A ladder of bounds on the lowest ¹Σ⁺, ³Σ⁺ and ³Π levels of BBe⁷⁺ at R = 0.4 bohr

Two electrons move in the continuum around fixed nuclei: B and Be are a distance R apart, where R = 0.4. In atomic units Ĥ = h₁ + h₂ + 1/r₁₂, with h = −∇²/2 − 5/r_B − 4/r_Be. Energies omit the nuclear repulsion, 20/0.4 = 50. The point group is C∞v, of whose rotations about the z axis only multiples of 45° are used to sort the states. In each of the sectors ¹Σ⁺ (totally symmetric), ³Σ⁺ and ³Π (transforming like x), the levels are E₀ ≤ E₁ ≤ …, with each multiplet counted once. Enclose E₀.

Bounds are rounded outwards (lower ones and ρ down, upper ones up). Percentage gaps come from the printed numbers.

The simplest bound unites the centres. With the hydrogen-like g_A = −∇²/2 − 9/r_A, h = (5/9)g_B + (4/9)g_Be, so dropping the repulsion and filling each g's shells gives at least −81 for singlets (1s²) and −50.625 for triplets (1s 2s). The states of h below −2.02 are counted by the eigenvalues above 1 of its Birman–Schwinger kernel. Expanding that in 1300 Sturmians, with a bound on the rest, shows that eigenvalue number 31 is at most 0.931, so there are only 30: 10×σ + 6×π + 3×δ + φ. Gaussian orbitals |i⟩ approximate those, and 3×σ + 2×π more allow for correlation. Bounds on their residuals prove h ≥ Σ eᵢ|i⟩⟨i| − 2.02(1 − P), where P projects on all 37. These are the main ones used below, with their radius about the centre of charge, their mean inverse distance from each kind of centre (which shows where they sit) and their e:

orbital | √⟨r²⟩ | ⟨1/r_B⟩ | ⟨1/r_Be⟩ | e
1σ | 0.322 | 4.68 | 3.52 | −23.703
2σ | 0.493 | 3.02 | 3.47 | −13.098
1π | 0.700 | 1.82 | 1.76 | −8.884
3σ | 0.958 | 1.54 | 1.37 | −7.564
4σ | 1.3 | 1.14 | 1.21 | −5.128
5σ | 1.2 | 1.10 | 1.11 | −4.714
2π | 1.2 | 1.03 | 1.03 | −4.576
3π | 1.6 | 0.87 | 0.85 | −4.130
4π | 2.5 | 0.57 | 0.57 | −2.561

¹Σ⁺ has 13·14/2 (σ⊗σ) + 8·9/2 (π⊗π) + 3·4/2 (δ⊗δ) + 1·2/2 (φ⊗φ) = 134 configurations. ³Σ⁺ has 13·12/2 (σ⊗σ) + 8·7/2 (π⊗π) + 3·2/2 (δ⊗δ) = 109 configurations. ³Π has 13·8 (σ⊗π) + 8·3 (π⊗δ) + 3·1 (δ⊗φ) = 131 configurations. Without repulsion a configuration has its bare energy, the sum of its e. A state with an electron outside P is only known to lie above −23.703 − 2.02 = −25.723, a ceiling on every bound from these orbitals. Bazley's projection restores part of the repulsion: by Cauchy–Schwarz, 1/r₁₂ is at least the operator that is (Q r₁₂ Q)⁻¹ on a set Q of configurations and 0 elsewhere, so that replacement lowers every level.

Alone in Q, a configuration is lifted by 1/⟨r₁₂⟩, which is less than its true ⟨1/r₁₂⟩, while the others stay at their bare energies. The lowest few are:

sector | configuration | bare | ⟨r₁₂⟩ | bare + 1/⟨r₁₂⟩ | ⟨1/r₁₂⟩
¹Σ⁺ | (1σ)² | −23.703 − 23.703 = −47.406 | 0.4103 | −44.97 | 3.23
¹Σ⁺ | 1σ 2σ | −23.703 − 13.098 = −36.801 | 0.4577 | −34.62 | 3.03
¹Σ⁺ | 1σ 3σ | −23.703 − 7.564 = −31.267 | 0.9280 | −30.19 | 1.49
¹Σ⁺ | 1σ 4σ | −23.703 − 5.128 = −28.831 | 1.268 | −28.04 | 1.09
³Σ⁺ | 1σ 2σ | −23.703 − 13.098 = −36.801 | 0.6221 | −35.19 | 1.87
³Σ⁺ | 1σ 3σ | −23.703 − 7.564 = −31.267 | 0.9456 | −30.21 | 1.23
³Σ⁺ | 1σ 4σ | −23.703 − 5.128 = −28.831 | 1.275 | −28.05 | 0.954
³Σ⁺ | 1σ 5σ | −23.703 − 4.714 = −28.417 | 1.135 | −27.54 | 1.06
³Π | 1σ 1π | −23.703 − 8.884 = −32.587 | 0.7447 | −31.24 | 1.59
³Π | 1σ 2π | −23.703 − 4.576 = −28.279 | 1.181 | −27.43 | 1.00
³Π | 1σ 3π | −23.703 − 4.130 = −27.833 | 1.556 | −27.19 | 0.810
³Π | 1σ 4π | −23.703 − 2.561 = −26.264 | 2.326 | −25.83 | 0.562

With Q made of all configurations of the lowest orbitals (19 s in all), each sector's first two levels are bounded as follows:

orbitals | size of Q in ¹Σ⁺ | E₀ ≥ | E₁ ≥ | size of Q in ³Σ⁺ | E₀ ≥ | E₁ ≥ | size of Q in ³Π | E₀ ≥ | E₁ ≥
1 | 1 | −44.969 | −36.801 | 0 | −36.801 | −31.267 | 0 | −32.587 | −28.279
2 | 3 | −44.899 | −34.599 | 1 | −35.194 | −31.267 | 0 | −32.587 | −28.279
4 | 4 | −44.881 | −34.599 | 1 | −35.194 | −31.267 | 2 | −31.244 | −28.279
5 | 7 | −44.821 | −34.597 | 3 | −35.166 | −30.209 | 3 | −31.228 | −28.279
7 | 16 | −44.808 | −34.510 | 10 | −35.137 | −30.201 | 5 | −31.228 | −28.279
13 | 22 | −44.801 | −34.505 | 13 | −35.135 | −30.197 | 18 | −31.180 | −27.427
18 | 47 | −44.781 | −34.476 | 34 | −35.120 | −30.164 | 36 | −31.175 | −27.396
30 | 83 | −44.771 | −34.475 | 63 | −35.117 | −30.153 | 81 | −31.162 | −27.393
33 | 101 | −44.729 | −34.279 | 79 | −35.074 | −30.147 | 101 | −31.152 | −27.357
37 | 134 | −44.517 | −34.159 | 109 | −34.999 | −30.085 | 131 | −31.080 | −27.351

For a normalized ψ of K symmetrized correlated Gaussians, λ = ⟨Ĥ⟩ is an upper bound and r = (Ĥ − λ)ψ is the residual. If λ < ρ ≤ E₁, then (Ĥ − E₀)(Ĥ − ρ) ≥ 0, which gives Temple's E₀ ≥ λ − ‖r‖²/(ρ − λ). Even with half its kinetic energy, h is certified to stay above −37. So with T the electrons' kinetic energy and any s > 0, Ĥ + c ≥ (T + s)/2 for c = 74 + s/2. Dividing the product by Ĥ + c discounts the residual's short wavelengths, and gives the weighted bound E₀ ≥ λ − μ(ρ + c)/(ρ − λ) for a certified μ ≥ 2⟨r|(T + s)⁻¹|r⟩. Both norms are rounded up far enough to cover the rounding of λ.

¹Σ⁺ has ρ = −34.16, s = 20 and c = 84:

K | λ | ‖r‖² | μ | Temple's bound | weighted bound | seconds
4 | −43.879 | 261 | 0.761 | −70.8 | −47.782 | 0.09
8 | −44.176 | 177 | 0.235 | −61.9 | −45.346 | 0.2
16 | −44.264 | 96.3 | 0.0497 | −53.80 | −44.510 | 0.4
32 | −44.2824 | 46.5 | 0.00681 | −48.88 | −44.3160 | 0.8
64 | −44.28475 | 16.5 | 0.000623 | −45.92 | −44.28782 | 2.2
128 | −44.284964 | 5.55 | 3.77×10⁻⁵ | −44.834 | −44.285150 | 6.6
256 | −44.2849754 | 2.83 | 4.64×10⁻⁶ | −44.565 | −44.2849983 | 21

In the last row ρ − λ = 10.1249754, so the weighted bound subtracts 4.64×10⁻⁶·49.84/10.1249754 ≤ 0.0000229.

³Σ⁺ has ρ = −30.09, s = 20 and c = 84:

K | λ | ‖r‖² | μ | Temple's bound | weighted bound | seconds
4 | −34.198 | 303 | 1.36 | −108.0 | −52.046 | 0.06
8 | −34.708 | 213 | 0.478 | −80.9 | −40.289 | 0.1
16 | −34.908 | 119 | 0.0976 | −59.7 | −36.001 | 0.2
32 | −34.946 | 52.9 | 0.0132 | −45.9 | −35.093 | 0.6
64 | −34.9517 | 20.8 | 0.00110 | −39.24 | −34.9639 | 1.9
128 | −34.95218 | 7.35 | 0.000107 | −36.47 | −34.95337 | 5.6
256 | −34.952213 | 3.68 | 1.98×10⁻⁵ | −35.710 | −34.952433 | 21

In the last row ρ − λ = 4.862213, so the weighted bound subtracts 1.98×10⁻⁵·53.91/4.862213 ≤ 0.000220.

³Π has ρ = −27.351, s = 20 and c = 84 (its Gaussians also reach ³Φ, which Bazley's bound puts above −25.723):

K | λ | ‖r‖² | μ | Temple's bound | weighted bound | seconds
4 | −30.644 | 179 | 0.747 | −85.1 | −43.495 | 0.07
8 | −30.951 | 93.0 | 0.160 | −56.8 | −33.469 | 0.2
16 | −31.024 | 47.9 | 0.0281 | −44.1 | −31.458 | 0.5
32 | −31.0367 | 24.3 | 0.00447 | −37.63 | −31.1055 | 1
64 | −31.0384 | 10.8 | 0.000725 | −33.97 | −31.0496 | 2.4
128 | −31.03869 | 4.39 | 0.000158 | −32.23 | −31.04112 | 7.2
256 | −31.038739 | 4.05 | 4.67×10⁻⁵ | −32.14 | −31.039457 | 28

In the last row ρ − λ = 3.687739, so the weighted bound subtracts 4.67×10⁻⁵·56.649/3.687739 ≤ 0.000718.

Here are the lower bounds together. In brackets is each one's gap to the best upper bound, relative to the ionization energy (the ion's ground energy, from a separate trial function, less this level's upper bound: −23.698 + 44.284 = 20.586 for ¹Σ⁺, −23.698 + 34.952 = 11.254 for ³Σ⁺, −23.698 + 31.038 = 7.340 for ³Π).

method | ¹Σ⁺ | ³Σ⁺ | ³Π
united centres | −81 (178%) | −50.625 (139%) | −50.625 (267%)
bare | −47.406 (15%) | −36.801 (16%) | −32.587 (21%)
Bazley, one configuration | −44.969 (3.3%) | −35.194 (2.1%) | −31.245 (2.8%)
Bazley, 37 orbitals | −44.517 (1.1%) | −34.999 (0.42%) | −31.080 (0.56%)
Temple | −44.565 (1.4%) | −35.710 (6.7%) | −32.14 (15%)
weighted | −44.2849983 (0.00011%) | −34.952433 (0.0020%) | −31.039457 (0.0098%)
E₀ ∈ | [−44.2849983, −44.2849754] | [−34.952433, −34.952213] | [−31.039457, −31.038739]

³Σ⁺ − ¹Σ⁺ is in [9.3325424, 9.3327853], and the first row whose bound on ³Σ⁺ proves that order is "bare". ³Π − ¹Σ⁺ is in [13.2455184, 13.2462593], and the first row whose bound on ³Π proves that order is "bare". Adding 50 for the centres puts ¹Σ⁺ above 5.715, at least 27.687 above separated ground-state B³⁺ + Be⁴⁺ (at most −(5 − 5/16)² ≤ −21.972, by a screened 1s² trial function). Adding 50 for the centres puts ³Σ⁺ above 15.047, at least 35.547 above separated ground-state B⁴⁺ + Be³⁺ (−25/2 − 8 = −20.5). The lowest triplet is ³Σ⁺, as the same methods give ³Π ≥ −31.039457, ³Δ ≥ −27.212 and at least −25.723 in every other sector. The last trial functions have these means, which are not bounds (Σ runs over the electrons, and equivalent centres are averaged):

state | kinetic energy | r₁₂ | 1/r₁₂ | Σ1/r_B | Σ1/r_Be
¹Σ⁺ | 25.792 | 0.436 | 3.002 | 9.009 | 7.009
³Σ⁺ | 28.398 | 0.644 | 1.807 | 7.556 | 6.844
³Π | 19.897 | 0.790 | 1.497 | 6.351 | 5.169